Weighted clusters for the spin-1/2 XXZ model in a field on the square-kagome lattice with centred squares, J = (1, 1, 1), Δ = 0.5, h = 0.8

Spins 1/2 sit on the infinite square-kagome lattice with centred squares. Its 2D cell has seven sites (A1 to A4, B1, B2, C), and B1(0,−1) is B1 shifted by (0,−1) cells. Each cell's 16 bonds form three symmetry classes:
class 1, J₁ = 1: A1–B1, A1–B2, A2–B1(0,−1), A2–B2(1,0), A3–B1(0,−1), A3–B2, A4–B1, A4–B2(1,0) (making a connected net)
class 2, J₂ = 1: A1–A3, A1–A4, A2–A3, A2–A4 (making squares)
class 3, J₃ = 1: A1–C, A2–C, A3–C, A4–C (spokes, making four-arm stars)
H = Σ J (SˣᵢSˣⱼ + SʸᵢSʸⱼ + Δ SᶻᵢSᶻⱼ) − h Σ Sᶻᵢ counts each bond once, with Δ = 0.5, h = 0.8 and ħ = 1. Bound the ground-state energy per site, e.

Bounds are rounded outwards (lower ones down, upper ones up), and the levels in the term-by-term sum down. Gaps and percentages come from the printed numbers.

Let t₁, t₂, t₃ be the means of ⟨SˣSˣ + SʸSʸ⟩ over each class, z₁, z₂, z₃ those of ⟨SᶻSᶻ⟩ over each class and m(A), m(B), m(C) those of ⟨Sᶻ⟩ over each letter's sites. Then e = (8/7)t₁ + (4/7)t₂ + (4/7)t₃ + (4/7)z₁ + (2/7)z₂ + (2/7)z₃ − (16/35)m(A) − (8/35)m(B) − (4/35)m(C). Let each bond take the field 0.16 |J| from an A site, 0.2 |J| from a B site and 0.2 |J| from a C site. One bond splits by its total Sᶻ, with levels −0.125 ± √0.2504, −0.055, 0.305 in classes 1 and 3; −0.625, 0.375, −0.035, 0.285 in class 2. Term by term, e ≥ −(12/7) × 0.6254 − (4/7) × 0.625 > −1.4293.

Any state bounds e from above. These repeat a unit along the given cell vectors, perhaps with commuting or disjoint gates on top, so that interval arithmetic can evaluate them on the infinite lattice.
optimized unit | repeated by | e ≤
seven unentangled spins | (1,0) (0,1) | −0.3721
seven spins with 16 commuting gates exp(−iθSᶻSᶻ), one a bond, in local axes | (1,0) (0,1) | −0.4480
one 14-site cluster | (1,1) (1,−1) | −0.4418
one 16-site and one 12-site cluster joined by five 4-site gates | (2,0) (0,2) | −0.4629

For Anderson's cluster bound, spread one cell's total couplings, 8 for t₁, 4 for t₂, 4 for t₃, 4 for z₁, 2 for z₂, 2 for z₃, −3.2 for m(A), −1.6 for m(B) and −0.8 for m(C), over the matching terms in a cluster, to make an operator W. Averaged over its symmetry copies, ⟨W⟩ = 7e in the ground state, so e ≥ λ/7 for its lowest eigenvalue λ. The weights can be tuned, and other terms added with weights that cancel over equivalent places, since neither changes that average. These are six of 50 clusters tried with tuned weights, each the best trade-off of bound and simplicity in its size range, except III, picked as a weaker contrast:
I, a triangle with one of its five neighbours and two further sites: A1, A4, C, B1, A2(0,1), A3(0,1)
II, a class-1 bond with its six neighbours: A1, B1, A4, C, A3, B2, A3(0,1), A2(0,1)
III, C with its four neighbours and four further sites: C, A1, A2, A3, A4, B1, B2, B1(0,−1), B2(1,0)
IV, a triangle with its five neighbours and two further sites: A1, A4, C, B1, A2, A3, B2, B2(1,0), A2(0,1), A3(0,1)
V, a triangle with its five neighbours and four further sites: A1, A4, C, B1, A2, A3, B1(0,−1), A2(0,1), A3(0,1), C(0,1), B2, B2(1,0)
VI, a triangle with its five neighbours and six further sites: A1, A4, C, B1, A2, A3, B1(0,−1), A2(0,1), A3(0,1), C(0,1), B2, B2(1,0), A1(0,−1), A4(0,−1)

The table has certified lower bounds on e, with the number of free weights in brackets. The gap is from a row's best bound to the best trial state's energy, relative to that energy's magnitude, 0.4629.
cluster | sites | bonds by class | equal weights | tuned weights | added pair terms | added three-site terms | gap | seconds
I | 6 | 4+2+2 | −0.6053 | −0.5354 (5) | none free | −0.5303 (14) | 15% | 0.4
II | 8 | 6+3+3 | −0.5651 | −0.5095 (23) | −0.5080 (33) | −0.4989 (114) | 7.8% | 3
III | 9 | 8+4+4 | −0.5228 | none free | none free | none free | 13% | 0.3
IV | 10 | 8+5+4 | −0.5455 | −0.4949 (17) | −0.4926 (23) | −0.4887 (96) | 5.6% | 8
V | 12 | 10+5+6 | −0.5249 | −0.4914 (23) | −0.4867 (41) | −0.4841 (202)* | 4.6% | 53
VI | 14 | 12+6+6 | −0.5242 | −0.4878 (28) | −0.4849 (62) | not run | 4.8% | 71
A * marks a search that stopped early. On V, tuned weights close 54% of the gap from −0.5249, added pair terms 7.6% and added three-site terms 4.2%. The 8 sites of II beat the 9 of III by 0.0239.

Number the sites of III from 1 to 9. Equal weights put 1 for t₁ on 2–6, 2–7, 3–8, 3–9, 4–7, 4–8, 5–6, 5–9; 1 for t₂ on 2–4, 2–5, 3–4, 3–5; 1 for t₃ on 1–2, 1–3, 1–4, 1–5; 0.5 for z₁ on 2–6, 2–7, 3–8, 3–9, 4–7, 4–8, 5–6, 5–9; 0.5 for z₂ on 2–4, 2–5, 3–4, 3–5; 0.5 for z₃ on 1–2, 1–3, 1–4, 1–5; −0.8 for m(A) on 2, 3, 4, 5; −0.4 for m(B) on 6, 7, 8, 9; −0.8 for m(C) on 1. For total Sᶻ = −3/2, −1/2, 1/2, 3/2, 5/2, W's lowest levels are −2.2592, −3.3275, −3.6594, −3.5762, −3.1276, and no other sector goes below the least of them. Interval Cholesky factorization proves W ≥ −3.6594, so e ≥ −0.5228.

The best lower bound is the table's entry for V with added three-site terms, whose certificate isn't printed. So −0.4841 ≤ e ≤ −0.4629, which is 0.0908 to 0.1120 below the unentangled state's −0.3721. Diagonalizing 14 sites with periods (1,1) (1,−1) gives an uncertified −0.4796.
uncertified mean | optimum of cluster V | best trial state | difference × coefficient in e
t₁ | −0.2461 | −0.2331 | 0.0149
t₂ | 0.1281 | 0.1331 | 0.0029
t₃ | −0.2317 | −0.2314 | 0.0002
z₁ | −0.0761 | −0.0680 | 0.0046
z₂ | 0.0630 | 0.0748 | 0.0034
z₃ | −0.0641 | −0.0630 | 0.0003
m(A) | 0.2265 | 0.2440 | −0.0080
m(B) | −0.0139 | −0.0193 | 0.0012
m(C) | −0.0072 | −0.0197 | 0.0014
The last column adds up to 0.0209, which differs from cluster V's gap of 0.0212 as its optimum's means are only approximate.

Retuning cluster V, without added terms, at other values of h gives these bounds, beside some of its uncertified means:
h | e ≥ | m(A) | m(B) | m(C)
0.2 | −0.4425 | 0.05 | 0.01 | −0.01
0.4 | −0.4516 | 0.12 | −0.01 | −0.03
0.6 | −0.4693 | 0.21 | −0.03 | −0.05
1 | −0.5191 | 0.25 | 0.03 | 0.05
1.2 | −0.5542 | 0.27 | 0.06 | 0.10
1.6 | −0.6433 | 0.31 | 0.16 | 0.25
Used as a trial state at another h, the original ground state has energy e + (−(4/7)m(A) − (2/7)m(B) − (1/7)m(C))(h − 0.8), which can't be below that row's bound. Since e ≤ −0.4629, h = 1.6 gives (4/7)m(A) + (2/7)m(B) + (1/7)m(C) ≤ (−0.6433 + 0.4629)/(−0.8) ≤ 0.226 and h = 0.2 gives (4/7)m(A) + (2/7)m(B) + (1/7)m(C) ≥ (−0.4425 + 0.4629)/0.6 ≥ 0.034.